BHe⁶⁺ at a bond length of 0.25: a lower bound from the local energy, built term by term

An electron moves around two fixed nuclei on the z axis: A, of charge 5, at z = −0.125, and B, of charge 2, at z = 0.125. The boron nucleus is A, not B. The electron's distances are a from A and b from B. E is the ground-state energy. In atomic units, without the constant Coulomb energy between A and B,
  H = −∇²/2 + V, with V = −5/a − 2/b.
A large variational calculation gives E ≈ −19.6704 (computed), and the continuum starts at 0. The task is to prove a lower bound without a basis set.

Use the prolate spheroidal coordinates λ = 4(a + b) and μ = 4(a − b), and let p = λ² − μ², so that λ ≥ 1, −1 ≤ μ ≤ 1 and V = 24μ/p − 56λ/p. The lowest state is unique and has no nodes, so it is a function of λ and μ. With Δ = ∇²,
  |∇λ|² = 64(λ² − 1)/p, |∇μ|² = 64(1 − μ²)/p, ∇λ·∇μ = 0, Δλ = 128λ/p, Δμ = −128μ/p.

The local energy of φ = exp(−S) is
  W = Hφ/φ = V + ΔS/2 − |∇S|²/2.
For any state ψ of this form, integration by parts gives ⟨ψ|H − W|ψ⟩ = ∫|∇ψ − ψ∇φ/φ|²/2 ≥ 0, so E ≥ inf W (Barta's inequality). Here S must be finite inside the region. It may have cusps, but no kink across a surface, which would add a delta function to W. W is concave in the coefficients of S, so optimizing them is a convex problem with one constraint for each configuration, and only a few constraints are active. Adding a multiple of f to S changes W at the rate Δf/2 − ∇S·∇f. It can raise the best bound by at most its coefficient times the sum of these rates, weighted by the active constraints' Lagrange multipliers. Limits are for ε → 0⁺. Where W diverges, the constraint is that its leading coefficient is not negative, and the rates are those of that coefficient. The rates use the printed coefficients. Multipliers and optimized values are only computed. The multipliers add up to 1, apart from those where W diverges, and negligible ones are left out. “Proved” means that W ≥ the bound, with its denominators cleared, was verified rigorously for all configurations by Bernstein subdivision. Proved bounds are rounded down, and the gaps and their percentages come from the bounds and E as printed.

Start with S = αλ + βμ, for which
  W = −32α²(λ² − 1)/p − 32β²(1 − μ²)/p + 8(8α − 7)λ/p + 8(3 − 8β)μ/p.
With β = 0.375 and α = 0.875, E ≥ −24.5 is proved, which leaves a gap of 4.8 to the computed E.
At the optimum, the active constraints are:
  (1) λ = 3, μ = 1 (on the axis, 0.25 from B): W = −32α² + 24α − 8β − 18, multiplier 1
  (2) λ = 1, μ = ε − 1 (at A): εW → 32α + 32β − 40, multiplier 0.62
  (3) λ = 1 + ε, μ = 1 (at B): εW → 32α − 32β − 16, multiplier 0.37
Constraint (1) lies on μ = 1, where
  W = −32α² + 8(3 − 8β)/(λ² − 1) + 8(8α − 7)λ/(λ² − 1).

Each new term comes from a scan of simple ones, with constants sized from the variational wave function. Every candidate in turn is added, with all the coefficients roughly optimized, and one is picked by how much of the gap it closes, with a penalty for a long Δf. The other candidates shown are sampled afterwards, favouring those that gain, but leaving out any that beat it or nearly tie. Pairs of the candidates shown are tried too, though some may be skipped. A pair is kept only if it looks clearly better than those tried that include the term picked and have no tiny coefficient. The search also tries dropping a term that it added earlier, or changing any constant in it. These tries are reported only when they are adopted.

Round 1. About 35 candidates are tried for a term γf, including these:
  f = ln(1 + μ²), Δf = (128(1 − 3μ²)/(1 + μ²) + 256(μ⁴ − μ²)/(1 + μ²)²)/p.
  f = ln(4 − μ), Δf = (128μ/(4 − μ) − 64(1 − μ²)/(4 − μ)²)/p.
  f = ln(2 + λ²), Δf = (128(3λ² − 1)/(2 + λ²) + 256(λ² − λ⁴)/(2 + λ²)²)/p.
  f = ln(3 + μ), Δf = (64(μ² − 1)/(3 + μ)² − 128μ/(3 + μ))/p.
  f = ln(1.5 − μ), Δf = (128μ/(1.5 − μ) − 64(1 − μ²)/(1.5 − μ)²)/p.
Two more from the sample are left out, because their weighted sums of rates are unreliable.
With all the coefficients optimized again:
  f | rates at (1), (2), (3) | weighted sum | best γ | bound
  ln(1 + μ²) | −8, −32, −32 | −40 | −0.13 | −20.8
  ln(4 − μ) | 2.7, −6.4, 11 | 2.8 | 2.5 | −20.1
  ln(2 + λ²) | −21.2, 21.3, 21.3 | −0.11 | no gain (meaning under about 1% of what is left to gain)
  ln(3 + μ) | −2, 16, −8 | 5.0 | 1.3 | −20.9
  ln(1.5 − μ) | 16, −13, 64 | 32 | 0.44 | −20.8
Keep ln(4 − μ), so that S = αλ + βμ + γ ln(4 − μ).
With γ = 2.5, β = 1.028 and α = 0.75, E ≥ −20.09 is proved, which leaves a gap of 0.42.
At the optimum, the active constraints are:
  (1) λ = 1.88, μ = 0.37 (0.19 from B): multiplier 0.5
  (2) λ = 1.87, μ = −0.77 (0.14 from A): multiplier 0.5

Round 2. About 30 candidates are tried for a term δf, including these:
  f = 1/λ, Δf = −128/(λ³p).
  f = μ²/(10 + λ), Δf = (128(1 − 3μ²)/(10 + λ) − 128λμ²/(10 + λ)² + 128μ²(λ² − 1)/(10 + λ)³)/p.
  f = μ⁶, Δf = 384(5μ⁴ − 7μ⁶)/p.
  f = ln(3 + μ).
  f = ln(1 + λ), Δf = 64/(λ² − μ²).
  f = λμ², Δf = 128(λ − 2λμ²)/p.
  f = ln(20 + λ² − μ²), Δf = (256(λ² − μ² − λ⁴ + μ⁴)/(20 + λ² − μ²)² − 128(2 − 3λ² − 3μ²)/(20 + λ² − μ²))/p.
With all the coefficients optimized again:
  f | rates at (1), (2) | weighted sum | best δ | bound
  1/λ | 7.3, 8.4 | 7.9 | 0.029 | −19.87
  μ²/(10 + λ) | 0.60, −0.84 | −0.12 | −0.086 | −20.07
  μ⁶ | 4.1, 27 | 16 | no gain
  ln(3 + μ) | −4.42, 4.68 | 0.13 | no gain
  ln(1 + λ) | −3.0, −3.4 | −3.2 | −0.12 | −19.71
  λμ² | 13, −19 | −3 | −0.0042 | −20.07
  ln(20 + λ² − μ²) | 1.1, 2.1 | 1.6 | 0.22 | −19.76
Keep ln(1 + λ), so that S = αλ + βμ + γ ln(4 − μ) + δ ln(1 + λ).
With δ = −0.117, γ = 2.48, β = 1.021 and α = 0.7849, E ≥ −19.715 is proved, which leaves a gap of 0.045.
At the optimum, the active constraints are:
  (1) λ = 1.68, μ = 0.35 (0.17 from B): multiplier 0.45
  (2) λ = 1.67, μ = −0.78 (0.11 from A): multiplier 0.4
  (3) λ = 1/ε + 1, μ = 0 (far away, in the midplane): W → −32α², multiplier 0.15
Constraint (3) lies on λ = 1/ε + 1, where
  W → −32α².

Round 3. About 30 candidates are tried for a term ηf, including these:
  f = ln(5 + λ²), Δf = (128(3λ² − 1)/(5 + λ²) + 256(λ² − λ⁴)/(5 + λ²)²)/p.
  f = ln(5 + λ² − μ²), Δf = (256(λ² − μ² − λ⁴ + μ⁴)/(5 + λ² − μ²)² − 128(2 − 3λ² − 3μ²)/(5 + λ² − μ²))/p.
  f = ln(1.5 − μ).
  f = ln(5 + λ + μ), Δf = (128(λ − μ)/(5 + λ + μ) + 64(μ² − λ²)/(5 + λ + μ)²)/p.
  f = μ³, Δf = 384(μ − 2μ³)/p.
  f = ln(2 − μ), Δf = (128μ/(2 − μ) − 64(1 − μ²)/(2 − μ)²)/p.
  f = λμ².
With all the coefficients optimized again:
  f | rates at (1), (2), (3) | weighted sum | best η | bound
  ln(5 + λ²) | 4.9, 6.2, 0 | 4.7 | 0.0012 | −19.709
  ln(5 + λ² − μ²) | 3.5, 8.2, 0 | 4.9 | 0.0011 | −19.709
  ln(1.5 − μ) | 5.5, −8.6, 0 | −0.97 | −0.028 | −19.690
  ln(5 + λ + μ) | −1.7, 3.7, 0 | 0.72 | 0.0054 | −19.711
  μ³ | 16, 4.4, 0 | 9.0 | 0.00080 | −19.710
  ln(2 − μ) | 5.5, −6.9, 0 | −0.29 | −0.11 | −19.693
  λμ² | 17.8, −19.3, 0 | 0.29 | no gain
Keep ln(1.5 − μ), so that S = αλ + βμ + γ ln(4 − μ) + δ ln(1 + λ) + η ln(1.5 − μ).
With η = −0.028, δ = −0.118, γ = 2.601, β = 1.036 and α = 0.7844, E ≥ −19.6907 is proved, which leaves a gap of 0.020.
At the optimum, the active constraints are:
  (1) λ = 1.68, μ = −0.67 (0.13 from A): multiplier 0.54
  (2) λ = 1.66, μ = 0.44 (0.15 from B): multiplier 0.29
  (3) λ = 1/ε + 1, μ = 0 (far away, in the midplane): W → −32α², multiplier 0.15
  (4) λ = 1.7, μ = 1 (on the axis, 0.088 from B): multiplier 0.02

Round 4. About 25 candidates are tried for a term ζf, including these:
  f = μ⁴, Δf = 256(3μ² − 5μ⁴)/p.
  f = ln(0.1 + μ²), Δf = (128(1 − 3μ²)/(0.1 + μ²) + 256(μ⁴ − μ²)/(0.1 + μ²)²)/p.
  f = ln(1 + μ²).
  f = 1/λ.
With all the coefficients optimized again:
  f | rates at (1), (2), (3), (4) | weighted sum | best ζ | bound
  μ⁴ | 27, 17, 0, −140 | 17 | 0.00051 | −19.6829
  ln(0.1 + μ²) | −43, −75, 0, −62 | −46 | −0.00010 | −19.6860
  ln(1 + μ²) | −6.0, −1.6, 0, −34 | −4.4 | −0.0025 | −19.6816
  1/λ | 7.2, 6.3, 0, 9.5 | 5.9 | 0.00071 | −19.6864
Keep ln(1 + μ²), so that S = αλ + βμ + γ ln(4 − μ) + δ ln(1 + λ) + η ln(1.5 − μ) + ζ ln(1 + μ²).
With ζ = −0.0025, η = −0.0234, δ = −0.118, γ = 2.501, β = 1.014 and α = 0.7842, E ≥ −19.6822 is proved, which leaves a gap of 0.012.

In all, S = 0.7842λ + 1.014μ + 2.501 ln(4 − μ) − 0.118 ln(1 + λ) − 0.0234 ln(1.5 − μ) − 0.0025 ln(1 + μ²)
gives E ≥ −19.6822. The gap is 0.24% of the first one, and 0.060% of the binding energy. Optimized, all the terms give −19.6816, and leaving out one that was added earlier would give:
  without ln(4 − μ): −20.04
  without ln(1 + λ): −20.05
  without ln(1.5 − μ): −19.708